Building Bazley's bound for ¹A′, ³A′ and ³A″ in BeH₂⁴⁺ (triangle with sides R and 3R/2 at 120°, R = 1.25 bohr)

Two electrons move in the continuum around fixed nuclei: Be is a distance R from H(1) and H(2) is 3R/2 from it, at an angle of 120°, where R = 1.25. In atomic units Ĥ = h₁ + h₂ + 1/r₁₂, with h = −∇²/2 − 4/r_Be − 1/r_H(1) − 1/r_H(2). Energies omit the nuclear repulsion, 4/1.25 + 1/1.875 + 4/2.724 ≈ 5.202. The point group is Cs, with Be at (0.63, 0, 0), H(1) at (−0.50, −0.53, 0) and H(2) at (−2.04, 0.53, 0). In each of the sectors ¹A′ (totally symmetric), ³A′ and ³A″ (transforming like z), the levels are E₀ ≤ E₁ ≤ …, with each multiplet counted once. Which configurations carry the lower bound on E₀?

Bounds are rounded outwards (lower ones down, upper ones up). Gaps and percentages come from the printed numbers.

The states of h below −1.29 are counted by the eigenvalues above 1 of its Birman–Schwinger kernel. Expanding that in 1518 Sturmians, with a bound on the rest, shows that eigenvalue number 16 is at most 0.97, so there are only 15: 11×a′ + 4×a″. Gaussian orbitals |i⟩ approximate those, and 11×a′ + 4×a″ more, marked °, allow for correlation. Bounds on their residuals prove h ≥ Σ eᵢ|i⟩⟨i| − 1.29(1 − P), where P projects on all 30. These are the main ones used below, with their radius about the centre of charge, their mean inverse distance from each kind of centre (which shows where they sit) and their e:

orbital | √⟨r²⟩ | ⟨1/r_Be⟩ | ⟨1/r_H(1)⟩ | ⟨1/r_H(2)⟩ | e
1a′ | 0.757 | 4.00 | 0.81 | 0.37 | −9.174
2a′ | 1.08 | 1.02 | 1.50 | 0.52 | −3.757
3a′ | 1.35 | 1.02 | 0.72 | 0.42 | −3.063
1a″ | 1.35 | 1.05 | 0.71 | 0.37 | −3.031
4a′ | 1.8 | 1.05 | 0.52 | 0.31 | −2.792
5a′ | 2.1 | 0.57 | 0.62 | 1.13 | −2.324
6a′ | 2.0 | 0.63 | 0.77 | 0.49 | −1.951
2a″ | 2.1 | 0.56 | 0.59 | 0.47 | −1.837
7a′ | 2.5 | 0.53 | 0.61 | 0.35 | −1.739
4a″ | 2.9 | 0.51 | 0.41 | 0.27 | −1.518
10a′ | 3.4 | 0.50 | 0.32 | 0.22 | −1.403
12a′° | 2.2 | 0.65 | 0.66 | 1.07 | −1.095
5a″° | 2.0 | 0.98 | 0.54 | 0.36 | −0.914
14a′° | 2.4 | 0.82 | 0.91 | 0.36 | −0.596
6a″° | 2.1 | 0.88 | 0.82 | 0.37 | −0.502
18a′° | 1.9 | 0.95 | 1.33 | 0.42 | −0.376
8a″° | 1.0 | 2.63 | 0.82 | 0.37 | 2.568
22a′° | 1.0 | 5.95 | 0.78 | 0.36 | 5.774

Without repulsion a configuration has its bare energy, the sum of its e. A state with an electron outside P is only known to lie above −9.174 − 1.29 = −10.464, a ceiling on every bound from these orbitals. Bazley's projection restores part of the repulsion: by Cauchy–Schwarz, 1/r₁₂ is at least the operator that is (Q r₁₂ Q)⁻¹ on a set Q of configurations and 0 elsewhere, so that replacement lowers every level. A bound is set either by an eigenvalue of the matrix inside Q or by something left outside. Q starts from the lowest configuration. Each later step adds the lowest one outside if that holds the bound down, and otherwise the one that gains most at that step. The first few give a certificate: with their bare energies D on a diagonal and a rounded matrix M ≥ Q r₁₂ Q, completing squares in D + M⁻¹ − x leaves as many negative ones as there are eigenvalues below x. That is done with the exact M⁻¹ and shown rounded, without terms under 0.0005, and rounding M and x can leave it a little below the table's row for the same configurations. The conclusions use each table's last row, and not these short certificates.

¹A′ has 22·23/2 (a′⊗a′) + 8·9/2 (a″⊗a″) = 289 configurations. From above, 128 correlated Gaussians give −16.0067, which leaves 2.3413 to recover from bare (1a′)².

added to Q | its bare energy | bound set by | E₀ ≥ | recovered
(1a′)² | −9.174 − 9.174 = −18.348 | Q's matrix | −16.524 | 77.9%
1a′ 22a′° | −9.174 + 5.774 = −3.400 | Q's matrix | −16.486 | 79.5%
1a′ 4a′ | −9.174 − 2.792 = −11.966 | Q's matrix | −16.441 | 81.5%
1a′ 2a′ | −9.174 − 3.757 = −12.931 | Q's matrix | −16.419 | 82.4%
1a′ 14a′° | −9.174 − 0.596 = −9.770 | Q's matrix | −16.407 | 82.9%
1a′ 10a′ | −9.174 − 1.403 = −10.577 | Q's matrix | −16.391 | 83.6%
1a′ 18a′° | −9.174 − 0.376 = −9.550 | Q's matrix | −16.380 | 84.1%
all 289 |  | Q's matrix | −16.162 | 93.4%

For the first three, with x = −16.445:

rows of M | rows of M⁻¹, to four decimals | diagonal of D + M⁻¹ − x
0.549  −0.090  −0.128 | 1.9173  0.2992  0.2005 | 0.0143
−0.090  0.647  −0.105 | 0.2992  1.6116  0.1503 | 14.6566
−0.128  −0.105  1.381 | 0.2005  0.1503  0.7541 | 5.2331

The quadratic form is about 14.657(v₂ + 0.020v₁ + 0.010v₃)² + 5.232(v₃ + 0.038v₁)² + 0.0007v₁². Outside Q nothing is below 1a′ 2a′ at −12.931, so E₀ ≥ −16.445, against the table's −16.441.

³A′ has 22·21/2 (a′⊗a′) + 8·7/2 (a″⊗a″) = 259 configurations. From above, 256 correlated Gaussians give −12.1116, which leaves 0.8194 to recover from bare 1a′ 2a′.

added to Q | its bare energy | bound set by | E₀ ≥ | recovered
1a′ 2a′ | −9.174 − 3.757 = −12.931 | 1a′ 3a′ | −12.237 | 84.7%
1a′ 3a′ | −9.174 − 3.063 = −12.237 | Q's matrix | −12.196 | 89.7%
1a′ 5a′ | −9.174 − 2.324 = −11.498 | Q's matrix | −12.183 | 91.3%
1a′ 7a′ | −9.174 − 1.739 = −10.913 | Q's matrix | −12.178 | 91.9%
1a′ 12a′° | −9.174 − 1.095 = −10.269 | Q's matrix | −12.173 | 92.5%
2a′ 4a′ | −3.757 − 2.792 = −6.549 | Q's matrix | −12.170 | 92.9%
1a′ 6a′ | −9.174 − 1.951 = −11.125 | Q's matrix | −12.166 | 93.4%
all 259 |  | Q's matrix | −12.120 | 99.0%

For the first three, with x = −12.184:

rows of M | rows of M⁻¹, to four decimals | diagonal of D + M⁻¹ − x
1.361  −0.043  −0.305 | 0.7560  0.0083  0.0935 | 0.0090
−0.043  1.317  0.231 | 0.0083  0.7722  −0.0719 | 0.7192
−0.305  0.231  2.446 | 0.0935  −0.0719  0.4273 | 1.1133

The quadratic form is about 1.113(v₃ + 0.084v₁ − 0.065v₂)² + 0.715(v₂ + 0.020v₁)² + 0.0008v₁². Outside Q nothing is below 1a′ 4a′ at −11.966, so E₀ ≥ −12.184, against the table's −12.183.

³A″ has 22·8 (a′⊗a″) = 176 configurations. From above, 256 correlated Gaussians give −11.3287, which leaves 0.8763 to recover from bare 1a′ 1a″.

added to Q | its bare energy | bound set by | E₀ ≥ | recovered
1a′ 1a″ | −9.174 − 3.031 = −12.205 | Q's matrix | −11.424 | 89.1%
1a′ 4a″ | −9.174 − 1.518 = −10.692 | Q's matrix | −11.408 | 91.0%
1a′ 6a″° | −9.174 − 0.502 = −9.676 | Q's matrix | −11.398 | 92.1%
1a′ 5a″° | −9.174 − 0.914 = −10.088 | Q's matrix | −11.391 | 92.9%
1a′ 2a″ | −9.174 − 1.837 = −11.011 | Q's matrix | −11.383 | 93.8%
1a′ 8a″° | −9.174 + 2.568 = −6.606 | Q's matrix | −11.375 | 94.7%
1a″ 4a′ | −3.031 − 2.792 = −5.823 | Q's matrix | −11.371 | 95.2%
all 176 |  | Q's matrix | −11.339 | 98.8%

For the first three, with x = −11.399:

rows of M | rows of M⁻¹, to four decimals | diagonal of D + M⁻¹ − x
1.280  −0.315  −0.133 | 0.8243  0.1278  0.1115 | 0.0183
−0.315  2.611  −0.664 | 0.1278  0.4439  0.1787 | 1.1509
−0.133  −0.664  1.744 | 0.1115  0.1787  0.6500 | 2.3730

The quadratic form is about 2.373(v₃ + 0.047v₁ + 0.075v₂)² + 1.137(v₂ + 0.105v₁)² + 0.0005v₁². Outside Q nothing is below 1a′ 2a″ at −11.011, so E₀ ≥ −11.399, against the table's −11.398.

Taking out of the full Q every configuration with an orbital of one symmetry lowers the bounds by:

orbitals | ¹A′ | ³A′ | ³A″
a′ | 2.186 (to bare (1a′)²) | 0.811 (to bare 1a′ 2a′) | 0.866 (to bare 1a′ 1a″)
a″ | 0.033 | 0.004 | 0.866 (to bare 1a′ 1a″)

The full bounds took 15 s. In the vector that attains each (uncertified), the slack comes from the projected repulsion and from replacing h by e. Those two parts reach from the unrounded bound up to that vector's own true energy, and so need not add up to the gap to the Gaussians' upper bound. That gap is also given relative to the ionization energy (the ion's ground energy, from a separate trial function, less this level's upper bound: −9.173 + 16.006 = 6.833 for ¹A′, −9.173 + 12.111 = 2.938 for ³A′, −9.173 + 11.328 = 2.155 for ³A″).

sector | leading weights | true − projected repulsion | ⟨h₁ + h₂⟩ − bare | gap
¹A′ | (1a′)² 0.987, 1a′ 4a′ 0.0037, 1a′ 2a′ 0.0035 | 2.2505 − 2.0889 = 0.1616 | 0.0083 | 0.1553 (2.3%)
³A′ | 1a′ 2a′ 0.972, 1a′ 5a′ 0.014, 1a′ 4a′ 0.0043 | 0.7703 − 0.7655 = 0.0048 | 0.0050 | 0.0084 (0.29%)
³A″ | 1a′ 1a″ 0.960, 1a′ 2a″ 0.017, 1a′ 4a″ 0.016 | 0.8103 − 0.8028 = 0.0075 | 0.0049 | 0.0103 (0.48%)